Band minimum with Rashba spin–orbit coupling and a Zeeman term, in a rectangular lattice with plane group pm

A spin-½ particle in the infinite plane has H = p² + 0.8 p₁σy − 0.8 p₂σx + 0.3 σz + V, where p₁ and p₂ are the components of −i∇ along ∇x and across it (on the side of ∇y), and

V = 0.2 C₁ − 0.2 C₂ + 0.3 C₃
C₁ = cos y
C₂ = sin y
C₃ = cos x sin y

The coordinates are the phases bᵢ·r of the cell's reciprocal basis, so ∇² = ∂x² + 0.5∂y², with energies in units of ħ²b₁²/2m. Reciprocal vectors G = (h, j) have integer entries, and |G|² = h² + 0.5j². Bound its least energy E₁ over all Bloch vectors. Γ is the point k = 0.

Bounds are rounded outwards (lower ones down, upper ones up), and squared distances are rounded up. Percentages come from the printed numbers.

Term by term V ≥ −(0.2×1 + 0.2×1 + 0.3×1) = −0.7, and subdividing the cell proves V ≥ v = −0.539. First bound E₀, the least energy of p² + V, whose eigenfunction is positive and so fully symmetric.

function | t = p² | mean square
f₁ = 1 | 0 | 1
f₂ = cos y | 0.5 | 1/2
f₃ = sin y | 0.5 | 1/2
f₄ = cos x sin y | 1.5 | 1/4
f₅ = cos 2y | 2 | 1/2
f₆ = sin 2y | 2 | 1/2
f₇ = cos x sin 2y | 3 | 1/4

C₁f₁ = f₂
C₂f₁ = f₃
C₃f₁ = f₄
Vf₁ = 0.2 f₂ − 0.2 f₃ + 0.3 f₄
C₁f₂ = (1/2) f₁ + (1/2) f₅
C₂f₂ = (1/2) f₆
C₃f₂ = (1/2) f₇
Vf₂ = 0.1 f₁ + 0.1 f₅ − 0.1 f₆ + 0.15 f₇

Orthogonal to f₁ and f₂, p² + V ≥ t + v ≥ 0.5 − 0.539 = −0.039. So E = −0.186 is a lower bound if the Schur complement of p² + V − E on f₁ and f₂ is nonnegative. Each other function lowers that by at most the product of its couplings over t + v − E, which leaves [[a, b], [b, c]], with
a = 0.186 − 0.02/0.147 − 0.0225/1.147 ≥ 0.0303
c = 0.343 − 0.01/1.647 − 0.005625/2.647 ≥ 0.3348
b = 0.1
As a > 0 and ac ≥ b², E₀ ≥ −0.186. From above, f₁ + u f₂ has energy (0.2 u + 0.25 u²)/(1 + 0.5 u²), and u = −0.37 gives E₀ ≤ −0.037. More functions give −0.0870 ≤ E₀ ≤ −0.0869.

Without V the least energy is min [p² − √(0.64 p² + 0.09)] = −0.300625, so E₁ ≥ −0.840. Multiplying the minimizing spinor plane wave by that eigenfunction gives E₁ ≤ E₀ − 0.300625 ≤ −0.387. Completing squares, H = (p₁ + 0.4σy)² + (p₂ − 0.4σx)² − 0.32 + 0.3σz + V. A gauge field, even a matrix one, can't bring the kinetic energy below that of the spinor's modulus, so this diamagnetic inequality gives E₁ ≥ E₀ − 0.32 − 0.3 ≥ −0.707. Or give a share s of p² to the spin terms and the rest to V, and add the two parts' least energies. These rows include the best of s = 0.1, 0.2, …, 0.9:

s | spin part ≥ | lattice part ≥ | E₁ ≥
0.4 | −0.457 | −0.131 | −0.588
0.6 | −0.352 | −0.172 | −0.524
0.8 | −0.313 | −0.250 | −0.563

V's symmetries, with the spin turned to match and time reversed for each reflection, leave 1/2 of the zone, a quadrilateral with corners X = (1/2, 0), X′ = (−1/2, 0), S = (1/2, 1/2) and S′ = (−1/2, 1/2). Keep 86 spinor waves, and use H ≥ p² − 0.8 |p| − 0.839 on the rest, with |p| ≥ |G| − max |k|, in a Schur complement at energy 0.4, to get a lower matrix. Cut the domain into cells, and let μ be the lower matrix's least eigenvalue at k, which is at most the lowest band there. For any point c, μ − |k − c|² is concave in k, so its least value at the corners bounds the whole cell. With rounded entries, eight triangles give E₁ ≥ −0.502:

corners | μ there | c | squared distance to c | least difference
(−1/4, 1/8), X′, S′ | −0.436, −0.410, −0.409 | (−0.37, 0.25) | 0.023, 0.049, 0.049 | −0.459
(0, 0), X′, (0, 1/4) | −0.443, −0.410, −0.447 | (−0.22, 0.14) | 0.059, 0.089, 0.055 | −0.502
(0, 1/4), (−1/4, 1/8), S′ | −0.447, −0.436, −0.409 | (−0.22, 0.36) | 0.055, 0.029, 0.089 | −0.502
(0, 1/4), (0, 1/2), S′ | −0.447, −0.451, −0.409 | (−0.21, 0.39) | 0.054, 0.051, 0.091 | −0.502
(0, 1/4), S, (0, 1/2) | −0.447, −0.409, −0.451 | (0.21, 0.39) | 0.054, 0.091, 0.051 | −0.502
(1/4, 1/8), S, (0, 1/4) | −0.439, −0.409, −0.447 | (0.22, 0.36) | 0.029, 0.089, 0.055 | −0.502
X, (0, 0), (0, 1/4) | −0.410, −0.443, −0.447 | (0.22, 0.14) | 0.089, 0.059, 0.055 | −0.502
X, S, (1/4, 1/8) | −0.410, −0.409, −0.439 | (0.36, 0.25) | 0.051, 0.051, 0.020 | −0.461

Ritz's value at (1/32, 1/2), found by the bisection below, gives E₁ ≤ −0.451092. The slack is the distance to the best upper bound, as a share of E₀ − E₁ ≈ 0.364. Now bisect the worst cell repeatedly, each half keeping its parent's bound if that is better. Here the corner values and distances aren't rounded.

method | E₁ ≥ | slack | time
diamagnetic | −0.707 | 70% | –
sharing, s = 0.6 | −0.524 | 20% | –
two triangles | −0.691 | 66% | 15 ms
eight triangles | −0.501 | 14% | 82 ms
30 triangles | −0.4607 | 2.6% | 0.3 s
120 triangles | −0.451148 | 0.015% | 1.3 s

So −0.451148 ≤ E₁ ≤ −0.451092. At Γ the band is at least −0.4423, so the minimum isn't there. The spin terms gain between 1.21 and 1.22 times what they do without V. At other couplings:

spin–orbit terms times | E₀ − E₁ | without V | a near-best k
0.5 | [0.310, 0.311] | 0.300 | (0, 0)
1 | [0.364, 0.365] | 0.301 | (0.03, 0.50)
1.5 | [0.544, 0.545] | 0.423 | (0.47, 0.50)